The 0–0 Franck–Condon factor for ²⁸Si³¹P → ²⁸Si³¹P⁺

In the photoionization of ²⁸Si³¹P, each electronic state has a vibrational Hamiltonian H = −B d²/dρ² + V on ρ = r/rₑ > 0, where r is the bond length and z = 1 − 1/ρ. In cm⁻¹, for the reduced mass 14.7 u, without rotation or electron spin:

²⁸Si³¹P (²Σ⁺): rₑ = 2 Å, B = 0.2867, V = 396300z² − 438000z³ − 694000z⁴ + 210000z⁵ + 20000000z⁶, fitted to CCSD(T)/def2-TZVPP energies from 1.77 to 2.29 Å.
²⁸Si³¹P⁺ (³Π): rₑ = 2.098 Å, B = 0.2605, V = 303200z² − 429000z³ − 750000z⁴ − 1141000z⁵ + 21000000z⁶, fitted to CCSD(T)/def2-TZVPP energies from 1.86 to 2.44 Å.

Outside those ranges each V is only made to keep a single well. These rounded numbers define the problem. Use energy bounds to enclose q, the squared overlap in r of the two exact ground states. All claims are about this model, not about experiment.

Bounds, including any figure marked "at least", are rounded outwards (lower ones down, upper ones up), with Eckart's ε − L and α rounded up, and β − L down. Percentages, ratios and ⟨V⟩ (as ε less the kinetic energy) come from the printed numbers, but ε − L for several functions does not.

If a trial state has energy ε, and L ≤ E₀ and ε < β ≤ E₁, then Eckart's inequality limits its angle α from the ground state: sin²α ≤ (ε − L)/(β − L), in radians. A better L is Temple's, ε − σ²/(β − ε), where σ² is the energy variance. Kratzer's potential D(z − η)² supplies a first L, and β, through its levels D(1 − η)²(1 − g/n²), with g = D/B and n = v + ½ + √(g + ¼).

For ²⁸Si³¹P, V ≥ 314470z² (g = 1096900) gives L = 300.1, and V ≥ 317000(z − 0.0009)² − 2 gives β = 898.9. The state ρ^1172.83 exp(−1171ρ) has kinetic energy 0.2867·1171²/2344.66 = 167.672 and ⟨V⟩ ≈ 168.549, so ε ≤ 336.221. Then sin²α ≤ 36.2/598.8, and α ≤ 0.249. Its energy variance is 88.62, so Temple's bound is L = 336.063, which gives sin²α ≤ 0.158/562.8 and α ≤ 0.0168. On a grid, uncertified, α = 0.0047.

For ²⁸Si³¹P⁺, V ≥ 209500z² (g = 804220) gives L = 233.4, and V ≥ 211000(z − 0.001)² − 1 gives β = 699.2. The state ρ^1074.07 exp(−1072ρ) has kinetic energy 0.2605·1072²/2147.14 = 139.424 and ⟨V⟩ ≈ 140.550, so ε ≤ 279.974. Then sin²α ≤ 46.6/465.8, and α ≤ 0.322. Its energy variance is 114.1, so Temple's bound is L = 279.701, which gives sin²α ≤ 0.273/419.4 and α ≤ 0.0256. On a grid, uncertified, α = 0.0065.

In r the trial states decay as exp(−585.50000r) and exp(−510.96282r), and peak at 2.0031 and 2.1021 Å. With I(n, k) = Γ(n)/kⁿ their overlap is

I(2247.9, 1096.46282)/√(I(2346.66, 1171)·I(2149.14, 1021.92564)) ≈ 0.52064 ≈ cos 1.02319.

Angles between states obey the triangle inequality, so with Temple's bounds the exact states are 1.02319 ± 0.0424 apart, and 0.234 ≤ q ≤ 0.310. The table's later rows mix in neighbouring powers of ρ, equally on both sides, and θ is the angle between the two trial states.

functions | L from | ε − L of ²⁸Si³¹P | α of ²⁸Si³¹P | ε − L of ²⁸Si³¹P⁺ | α of ²⁸Si³¹P⁺ | θ | q | width/0.271132 | time
1 | Kratzer | 36.2 | 0.249 | 46.6 | 0.322 | 1.0232 | [0.00, 0.81] | 299% | –
1 | Temple | 0.158 | 0.0168 | 0.273 | 0.0256 | 1.02319 | [0.234, 0.310] | 28% | 6 ms
3 | Temple | 0.157 | 0.0168 | 0.271 | 0.0255 | 1.02342 | [0.234, 0.310] | 28% | 9 ms
5 | Temple | 4.29×10⁻⁵ | 0.000277 | 0.000174 | 0.000645 | 1.0231455 | [0.2702, 0.2720] | 0.66% | 10 ms
7 | Temple | 2.55×10⁻⁶ | 6.74×10⁻⁵ | 1.20×10⁻⁵ | 0.000170 | 1.0231412 | [0.27090, 0.27133] | 0.16% | 20 ms
9 | Temple | 6.32×10⁻⁹ | 3.36×10⁻⁶ | 9.12×10⁻⁸ | 1.48×10⁻⁵ | 1.02314061 | [0.271099, 0.271132] | 0.012% | 30 ms

Three functions gain almost nothing over one. From 1 to 9 functions the sum of Temple's two gaps shrinks 4400000-fold, but that of the angles, which go as their square roots, only 2300-fold. In the last row ²⁸Si³¹P⁺ contributes 81% of the total. Harmonic states exp(−a(r − rₑ)²/2), with a₁ = 293.926 and a₂ = 245.104 Å⁻² and centres 0.098 Å apart, would give q = [2√(a₁a₂)/(a₁ + a₂)]·exp(−0.098²a₁a₂/(a₁ + a₂)) ≈ 0.27590, too high by at least 0.0047. In the Franck–Condon approximation, at least 72.8% of the transitions leave ²⁸Si³¹P⁺ vibrationally excited. The nine functions put the zero-point energies in [336.17678, 336.17679] and [279.90523, 279.90524], so it changes by an amount in [−56.27156, −56.27154] cm⁻¹.

Gaps and ratios use the printed bounds unless stated. Intermediate decimals and uncertified values are each rounded from full precision.